Local energies for Rydberg atoms with blockade on a graph of six sites and eleven bonds

The bonds ⟨ij⟩ are 1–2, 1–3, 1–4, 2–4, 2–5, 3–4, 3–5, 3–6, 4–5, 4–6, 5–6. Each atom is 0 or 1 (excited, at energy δ), and bonded atoms are never both excited. Each allowed flip has amplitude −g. Enclose the lowest eigenvalue E₀ for
  (a) g = 1; δ = −3
  (b) g = 3; δ = 2

Bounds are rounded outwards (lower ones down, upper ones up). Percentages come from the rounded numbers as printed.

(a) No off-diagonal element is positive, so by Perron–Frobenius some ground state is nonnegative and has every symmetry. Up to the site permutation (1 2)(3 5), the amplitudes (with their weights) are ψ₁ on 000000 (1), ψ₂ on 100000 (2), ψ₃ on 001000 (2), ψ₄ on 000100 (1), ψ₅ on 000001 (1), ψ₆ on 100010 (2), ψ₇ on 100001 (2). The weight w counts the configurations that share an amplitude. H is symmetric for the squared norm Σ wψ², and ⟨H⟩ = Σ wψ(Hψ)/Σ wψ². On the amplitudes, H acts as
  (Hψ)₁ = −2ψ₂ − 2ψ₃ − ψ₄ − ψ₅
  (Hψ)₂ = −ψ₁ − 3ψ₂ − ψ₆ − ψ₇
  (Hψ)₃ = −ψ₁ − 3ψ₃ − ψ₆
  (Hψ)₄ = −ψ₁ − 3ψ₄
  (Hψ)₅ = −ψ₁ − 3ψ₅ − 2ψ₇
  (Hψ)₆ = −ψ₂ − ψ₃ − 6ψ₆
  (Hψ)₇ = −ψ₂ − ψ₅ − 6ψ₇
The row sums are −6, −6, −5, −4, −6, −8, −8, so E₀ ≥ −8 (Gershgorin).

For any positive ψ, the lowest level is a weighted average of the entry-by-entry ratios Hψ/ψ, as the overlap of ψ with that nonnegative ground state shows. So the least ratio is a lower bound (Barta), while ⟨H⟩ is an upper bound. ψ = (2, 3, 2, 1, 3, 5, 5) gives Hψ = (−14, −21, −13, −5, −21, −35, −36), with ratios −7, −7, −6.5, −5, −7, −7, −7.2. The least gives E₀ ≥ −36/5 = −7.2, and ⟨H⟩ = (−28 − 126 − 52 − 5 − 63 − 350 − 360)/(4 + 18 + 8 + 1 + 9 + 50 + 50) = −246/35 ≤ −7.0285.

ψ = (7, 10, 6, 2, 11, 15, 19) gives Hψ = (−45, −71, −40, −13, −78, −106, −135), with ratios of about −6.43, −7.1, −6.67, −6.5, −7.09, −7.07, −7.11. The least gives E₀ ≥ −135/19 ≥ −7.1053, and ⟨H⟩ = (−315 − 1420 − 480 − 26 − 858 − 3180 − 5130)/(49 + 200 + 72 + 4 + 121 + 450 + 722) ≤ −7.0512.

ψ = (20, 32, 16, 5, 37, 45, 65) gives Hψ = (−138, −226, −113, −35, −261, −318, −459), with ratios of about −6.9, −7.06, −7.06, −7, −7.05, −7.07, −7.06. The least gives E₀ ≥ −106/15 ≥ −7.0667, and ⟨H⟩ = (−2760 − 14464 − 3616 − 175 − 9657 − 28620 − 59670)/(400 + 2048 + 512 + 25 + 1369 + 4050 + 8450) ≤ −7.0583.

Hence −7.0667 ≤ E₀ ≤ −7.0583, a gap of 0.79% of the trial energy's depth below the best unsymmetrized configuration (at −6). Numerically (uncertified) E₀ ≈ −7.05850, so the lower bound has 98% of the slack.

(b) Now
  (Hψ)₁ = −6ψ₂ − 6ψ₃ − 3ψ₄ − 3ψ₅
  (Hψ)₂ = −3ψ₁ + 2ψ₂ − 3ψ₆ − 3ψ₇
  (Hψ)₃ = −3ψ₁ + 2ψ₃ − 3ψ₆
  (Hψ)₄ = −3ψ₁ + 2ψ₄
  (Hψ)₅ = −3ψ₁ + 2ψ₅ − 6ψ₇
  (Hψ)₆ = −3ψ₂ − 3ψ₃ + 4ψ₆
  (Hψ)₇ = −3ψ₂ − 3ψ₅ + 4ψ₇
The row sums are −18, −7, −4, −1, −7, −2, −2, so E₀ ≥ −18.

ψ = (5, 2, 2, 2, 2, 1, 1) gives Hψ = (−36, −17, −14, −11, −17, −8, −8), with ratios −7.2, −8.5, −7, −5.5, −8.5, −8, −8. The least gives E₀ ≥ −17/2 = −8.5, and ⟨H⟩ = (−180 − 68 − 56 − 22 − 34 − 16 − 16)/(25 + 8 + 8 + 4 + 4 + 2 + 2) = −392/53 ≤ −7.3962.

ψ = (19, 9, 8, 6, 9, 5, 5) gives Hψ = (−147, −69, −56, −45, −69, −31, −34), with ratios of about −7.74, −7.67, −7, −7.5, −7.67, −6.2, −6.8. The least gives E₀ ≥ −147/19 ≥ −7.7369, and ⟨H⟩ = (−2793 − 1242 − 896 − 270 − 621 − 310 − 340)/(361 + 162 + 128 + 36 + 81 + 50 + 50) = −1618/217 ≤ −7.4562.

ψ = (75, 35, 29, 24, 36, 17, 19) gives Hψ = (−564, −263, −218, −177, −267, −124, −137), with ratios of about −7.52, −7.51, −7.52, −7.375, −7.42, −7.29, −7.21. The least gives E₀ ≥ −7.52, and ⟨H⟩ = (−42300 − 18410 − 12644 − 4248 − 9612 − 4216 − 5206)/(5625 + 2450 + 1682 + 576 + 1296 + 578 + 722) ≤ −7.4743.

Hence −7.52 ≤ E₀ ≤ −7.4743, a gap of 0.61% of the trial energy's depth below the best unsymmetrized configuration (at 0). Numerically E₀ ≈ −7.4751, so the lower bound has 98% of the slack.